43 particles with the inverse-cube repulsion 1/r³ in a periodic 2D cell

43 identical classical particles lie in a periodic cell of area 43, which is a 60° rhombus. They and their images interact by v(r) = 1/r³. Enclose e₀, the least value of the energy per particle e.

Bounds, including the one on the difference from the infinite crystal, are rounded outwards (lower ones down, upper ones up). Gaps come from the printed bounds.

The edges are 7.046, 7.046, and the wave exp(2πik·x) with indices (n₁ n₂) has k² = q/37.239, where q = n₁² + n₂² − n₁n₂. Take Ewald's split v = s + w with s = ∫ exp(−τr²) τ^(1/2) dτ/Γ(3/2) over τ > π, and let a hat denote the Fourier transform. Then e = b + ½ Σ s(r) + ½ Σ m ŵ(k). The first sum is over a particle's partners and images, averaged over particles, and the second over k ≠ 0, with m = |Σ exp(2πik·x)|²/1849. The constant is b = [ŵ(0) − w(0)]/2 = 4.1887902. Both sums are nonnegative, so e₀ ≥ 4.188.

A Bravais lattice fits if its reciprocal basis has integer indices with determinant ±43. The best found are:
basis | q | first three r (partners) | ½ Σ s | ½ Σ m ŵ | e, at most
(1 7) (7 6) | 43, 43 | 1.075 (6), 1.861 (6), 2.149 (6) | 0.1552408 | 0.1023416 | 4.4463726
(4 −3) (5 7) | 37, 39 | 0.997 (2), 1.023 (2), 1.28 (2) | 0.1903 | 0.1209 | 4.5000
(1 6) (8 5) | 31, 49 | 0.912 (2), 1.147 (2), 1.237 (2) | 0.244 | 0.147 | 4.580
(1 5) (9 2) | 21, 67 | 0.751 (2), 1.341 (2), 1.457 (2) | 0.7508 | 0.3695 | 5.310
None of 304 numerical descents beats the first.

Following Delsarte and Yudin, move a function g(x) = Σ g_k cos(2πk·x)/43 from the first sum to the second. Both stay nonnegative if g lies below s summed over images and g_k ≥ −ŵ(k), and the bound rises by [g₀ − g(0)]/2. Linear programs find g, and Taylor bounds on boxes prove the inequality. Gaps are relative to the 0.258 between b and the upper bound. Unused waves have g_k = 0, so their ½ Σ m ŵ is dropped, which is listed for the best trial on the same scale. The relaxed (dual) optimum can give an unused wave an impossible m ≤ −0.002, and the first with k² < 5.5 is named.
q up to | waves | lower bound | gap | dropped | violated | seconds
12 | 42 | 4.207 | 93% | 40% | m(4 3) = −0.32 | 0.1
25 | 90 | 4.314 | 51% | 40% | m(6 3) = −0.14 | 0.2
39 | 150 | 4.340 | 41% | 40% | m(8 7) = −0.056 | 0.2
81 | 300 | 4.446101 | 0.11% | under 0.1% | m(10 8) = −0.053 | 0.5 (second of two passes)
124 | 450 | 4.4463399 | 0.013% | under 0.1% | – | 3.7
183 | 672 | 4.4463693 | 0.0013% | under 0.1% | – | 0.4
So 4.4463693 ≤ e₀ ≤ 4.4463726. The smallest gaps also reflect the solver's tolerance, which tightens from row to row.

Some waves of the best certificate, with m averaged over those related by symmetry (uncertified; 0 means zero within the solvers' tolerance):
indices | number | q | k | ŵ | ŵ + g_k | m, relaxed | m, trial
(1 1) | 6 | 1 | 0.164 | 7.14 | 7.86 | 0 | 0
(2 1) | 6 | 3 | 0.284 | 4.41 | 4.96 | 0 | 0
(2 2) | 6 | 4 | 0.328 | 3.64 | 4.12 | 0 | 0
(5 3) | 12 | 19 | 0.714 | 0.461 | 0.415 | 0 | 0
(5 4) | 12 | 21 | 0.751 | 0.364 | 0.306 | 0 | 0
(5 5) | 6 | 25 | 0.819 | 0.231 | 0.156 | 0 | 0
(6 3) | 6 | 27 | 0.851 | 0.185 | 0.101 | 0 | 0
(6 4) | 12 | 28 | 0.867 | 0.166 | 0.0828 | 0 | 0
(6 5) | 12 | 31 | 0.912 | 0.120 | 0.0419 | 0 | 0
(6 6) | 6 | 36 | 0.983 | 0.0704 | 0.010 | 0 | 0
(7 4) | 12 | 37 | 0.997 | 0.0634 | 4.4×10⁻⁶ | 0 | 0
(7 5) | 12 | 39 | 1.023 | 0.0515 | 2.5×10⁻⁶ | 0 | 0
(7 6) | 12 | 43 | 1.075 | 0.0341 | 0 | 0.50 | 0.50
(8 4) | 6 | 48 | 1.135 | 0.0205 | 2.2×10⁻⁶ | 0 | 0
(7 7) | 6 | 49 | 1.147 | 0.0186 | 7.2×10⁻⁶ | 0 | 0
(8 5) | 12 | 49 | 1.147 | 0.0186 | 5.8×10⁻⁶ | 0 | 0
(8 6) | 12 | 52 | 1.182 | 0.0138 | 0.0025 | 0 | 0
(8 7) | 12 | 57 | 1.237 | 0.00838 | 0.0072 | 0 | 0
(9 5) | 12 | 61 | 1.280 | 0.00566 | 0.011 | 0 | 0
(9 6) | 12 | 63 | 1.301 | 0.00466 | 0.012 | 0 | 0

The infinite triangular crystal has e = 4.4463726. The trial matches that, and nothing in this cell is more than 3.3×10⁻⁶ lower.